The transverse-field Ising model on a 10-site fragment of the face-centred cubic lattice, at Γ = 4

With Pauli matrices on 10 sites, H = C − Γ Σ Xᵢ and C = Σ J ZᵢZⱼ over 16 bonds:
J = 1 on 1–2, 1–3, 1–4, 1–5, 2–4, 2–6, 3–5, 3–7, 4–8, 5–9, 6–8, 6–10, 7–9, 7–10, 8–10, 9–10
Bound the lowest energy E₀.

Bounds are rounded outwards (lower ones down, upper ones up), and the values g(b) are rounded down before they are summed. Errors come from the printed bounds.

C is least, −8, in 26 configurations, such as {4,5,6,7} down, which frustrates 1–2, 1–3, 8–10, 9–10. So −8 − 10×4 = −48 ≤ E₀ ≤ −40, the energy with every X = 1. Give each site half of its bonds' energy, of size at most ½Σ|J|. Xᵢ anticommutes with that, so E₀ ≥ −8×√(4² + 1.5²) − 2×√(4² + 2²) ≥ −43.121.

No off-diagonal element is positive, so E₀ ≥ min Hψ/ψ over configurations, for any ψ > 0 (Barta). Take ψ = r^(C/2) with r = 0.8924. If flipping site i raises C by 2bᵢ, then Hψ/ψ = Σ g(bᵢ) with g(b) = −b/2 − 4×0.8924ᵇ, which is at least −4.537 at b = 4, −4.343 at 3, −4.186 at 2, −4.07 at 1, −4 at 0, −3.983 at −1, −4.023 at −2, −4.129 at −3, −4.307 at −4. The worst configuration at each value of C:
C | configurations | down spins of the worst | Hψ/ψ
−8 | 26 | {4,5,6,7} | 4g(3) + 4g(1) + 2g(0) ≥ −41.652
−6 | 80 | {1,4,6,7} | 3g(3) + g(2) + 3g(1) + g(0) + 2g(−1) ≥ −41.391
−4 | 128 | {1,6,7} | g(4) + 2g(3) + 2g(1) + g(0) + 4g(−1) ≥ −41.295
−2 | 192 | {3,4,6} | 3g(3) + 2g(1) + g(0) + 2g(−1) + g(−2) + g(−3) ≥ −41.287
0 | 222 | {1,4,6} | 2g(3) + g(2) + 2g(1) + 2g(−1) + g(−2) + 2g(−3) ≥ −41.259
2 | 160 | {1,6} | g(4) + g(3) + g(1) + 4g(−1) + g(−2) + 2g(−3) ≥ −41.163
4 | 96 | {4,6} | 2g(3) + 2g(1) + 2g(−2) + 4g(−3) ≥ −41.388
6 | 64 | {1,2} | g(2) + 2g(1) + 3g(−1) + 3g(−3) + g(−4) ≥ −40.969
8 | 38 | {1} | g(4) + 4g(−1) + 4g(−3) + g(−4) ≥ −41.292
10 | 16 | {2} | g(3) + 2g(−1) + g(−2) + 5g(−3) + g(−4) ≥ −41.284
16 | 2 | {} | 8g(−3) + 2g(−4) ≥ −41.646
So Barta's bound is E₀ ≥ −41.652.

The eigenvector certifies −40.92442 ≤ E₀ ≤ −40.92441. It has mean X ≈ 0.98, and weight ≈ 0.063 on the 26 minima of C. Optimized Barta and Rayleigh bounds, with sizes counted after symmetry, and errors from that upper end relative to the 0.92441 that it gains below −40:
  log ψ ∝ C (1 parameter): −41.648 (78%) and −40.9184 (0.65%)
  a weight per bond (3 parameters): −41.463 (58%) and −40.9193 (0.55%)
  + ZᵢZⱼ at distance 2 (6 parameters): −40.987 (6.8%) and −40.92432 (<0.01%)
  + all ZᵢZⱼ (8 parameters): −40.959 (3.7%) and −40.92439 (<0.01%)
  + any function of each bᵢ (11 parameters): −40.9307 (0.68%) and −40.92441 (<0.01%)
Minimizing ⟨H⟩ subject only to ⟨O†O⟩ ≥ 0 needs no enumeration. It gives −40.939 (1.6%; 26 moments) with O spanned by 1 and single Paulis, −40.939 (1.6%; 53 moments) with bond ZZ too and −40.92453 (0.013%; 288 moments, 0.5 s) with all bond strings.

The two simple lower bounds at other fields, each retuned, with wC shared out among the sites and the rest bounded by C's minimum:
Γ | w | anticommutation ≥ | r | Barta ≥ | E₀ ≤
0.25 | 0.1 | −10.18 | 0.494 | −9.12 | −8.68
1 | 0.35 | −16.68 | 0.71 | −14.28 | −13.09
3 | 1 | −34.05 | 0.8634 | −32.09 | −31.20
10 | 1 | −101.30 | 0.9529 | −100.73 | −100.38